Temple and Schur bounds for Ni₄Fe₂ as an open chain of 6

Sites 1, 3, 4, 6 are Ni²⁺ (s = 1); sites 2, 5 are Fe³⁺ (s = 5/2). H = Σ J Sᵢ·Sⱼ over 5 bonds (model values, cm⁻¹):
J = 30 on 2–3
J = 26 on 4–5
J = 20 on 1–2, 5–6
J = 4 on 3–4
Bound E(S), the lowest energy of total spin S, and find the ground state's spin.

Bounds are rounded outwards (lower ones down, upper ones up), and the squared elements w and the terms of Schur's sum are rounded up. Errors and differences come from the printed numbers.

With S(…) summing spins, H is H₀ = 30 S₂·S₃ + 20 S₁·S(2,3) + 20 S(4,6)·S₅ plus V = −20 S₁·S₃ + 4 S₃·S₄ + 6 S₄·S₅. If S(2,3), S(1,2,3), S(4,6) and S(4,5,6) have spins a, b, c and d, H₀ has Kambe's levels ε = 5 a(a+1) + 10 b(b+1) − 10 c(c+1) + 10 d(d+1) − 268.75. Piece by piece,
  4 S₄·S(3,5) ≥ −4×1×(7/2 + 1) = −18
  −20 S₁·S₃ ≥ −20×1×1 = −20
  2 S₄·S₅ ≥ −2×1×(5/2 + 1) = −7
Pairs in several pieces get their full J: 4 + 2 = 6 on 4–5. So V ≥ −18 − 20 − 7 = −45.

By Weyl, a sector's nth level is at least its nth ε − 45; ρ is this bound for n = 2. Its first Kambe state has ⟨H⟩ = η ≥ E, where each bond of V adds J × projection factors × the dot product of the groups it joins. V's squared elements w to other states follow from 6j symbols, and only nonzero ones are listed. Temple gives E ≥ η − Σw/(ρ − η) if η < ρ. The Schur complement gives E ≥ L if L < ρ and Σ w/(ε − 45 − L) ≤ η − L.

S = 0, 19 multiplets: (a, b, c, d) = (3/2, 1/2, 2, 1/2) at ε = −295, (3/2, 3/2, 2, 3/2) at −235, (5/2, 3/2, 2, 3/2) at −210, (3/2, 3/2, 1, 3/2) at −195, …
  η = −295 − 20×(−2/5)×(−5/2) + 4×(−2/3)×(−2/3)×(−3/4) + 6×(1/2)×(−7) = −1012/3, between −337.3334 and −337.3333, and ρ = −280.
  To (3/2, 3/2, 2, 3/2) at −235: w = 4²×7/45 < 2.489
  To (5/2, 3/2, 2, 3/2) at −210: w = 4²×49/60 < 13.07
  To (3/2, 3/2, 1, 3/2) at −195: w = 4²×1/15 < 1.067
  To (5/2, 3/2, 1, 3/2) at −170: w = 4²×7/20 = 5.6
  Temple: E ≥ −337.3334 − 22.226/57.3333 ≥ −337.722.
  Schur: L = −337.592 works, as 2.489/57.592 + 13.07/82.592 + 1.067/97.592 + 5.6/122.592 ≤ 0.0433 + 0.1583 + 0.011 + 0.0457 = 0.2583 ≤ 0.2586.

S = 1, 51 multiplets: (a, b, c, d) = (3/2, 1/2, 2, 1/2) at ε = −295, (3/2, 1/2, 2, 3/2) at −265, (3/2, 3/2, 2, 1/2) at −265, (5/2, 3/2, 2, 1/2) at −240, …
  η = −295 − 20×(−2/5)×(−5/2) + 4×(−2/3)×(−2/3)×(1/4) + 6×(1/2)×(−7) = −3020/9, between −335.5556 and −335.5555, and ρ = −310.
  To (3/2, 1/2, 2, 3/2) at −265: w = 4²×14/81 < 2.766
  To (3/2, 3/2, 2, 1/2) at −265: w = 4²×16/405 < 0.6321
  To (5/2, 3/2, 2, 1/2) at −240: w = 4²×28/135 < 3.319
  To (3/2, 3/2, 2, 3/2) at −235: w = 4²×7/81 < 1.383
  To (3/2, 1/2, 1, 3/2) at −225: w = 4²×2/27 < 1.186
  To (5/2, 3/2, 2, 3/2) at −210: w = 4²×49/108 < 7.26
  To (3/2, 3/2, 1, 3/2) at −195: w = 4²×1/27 < 0.5926
  To (5/2, 3/2, 1, 3/2) at −170: w = 4²×7/36 < 3.112
  Temple: E ≥ −335.5556 − 20.2507/25.5555 ≥ −336.349.
  Schur: L = −335.917 works, as 2.766/25.917 + 0.6321/25.917 + 3.319/50.917 + 1.383/55.917 + 1.186/65.917 + 7.26/80.917 + 0.5926/95.917 + 3.112/120.917 ≤ 0.1068 + 0.0244 + 0.0652 + 0.0248 + 0.018 + 0.0898 + 0.0062 + 0.0258 = 0.361 ≤ 0.3614.

Diagonalization certifies −337.542559 ≤ E(0) ≤ −337.542558. Errors from that upper end, relative to η − E ≈ −337.3333 + 337.542558 = 0.209258, with Schur and Ritz keeping the lowest Kambe states exactly:
  Weyl: ≥ −340 (1174%)
  Temple: ≥ −337.722 (86%)
  1 state: ≥ −337.592 (24%), ≤ −337.3333 (100%)
  2 states: ≥ −337.622 (38%), ≤ −337.365 (85%)
  3 states: ≥ −337.5505 (3.8%), ≤ −337.504 (18%)
  5 states: ≥ −337.542573 (<0.01%), ≤ −337.542480 (0.037%)
Schur's bound holds at every size, but need not rise with it.
Second-order perturbation theory, −337.3333 − 2.489/60 − 13.07/85 − 1.067/100 − 5.6/125 ≈ −337.584, is too low by 20% of η − E.

For other spins Weyl gives E(2) ≥ −310 from (3/2, 1/2, 2, 3/2), E(3) ≥ −280 from (3/2, 3/2, 2, 3/2), E(4) ≥ −230 from (3/2, 3/2, 2, 5/2), and no less for the rest. So S = 0 is lowest, by between −335.917 + 337.542558 = 1.625558 and −335.5555 + 337.542559 = 1.987059 cm⁻¹.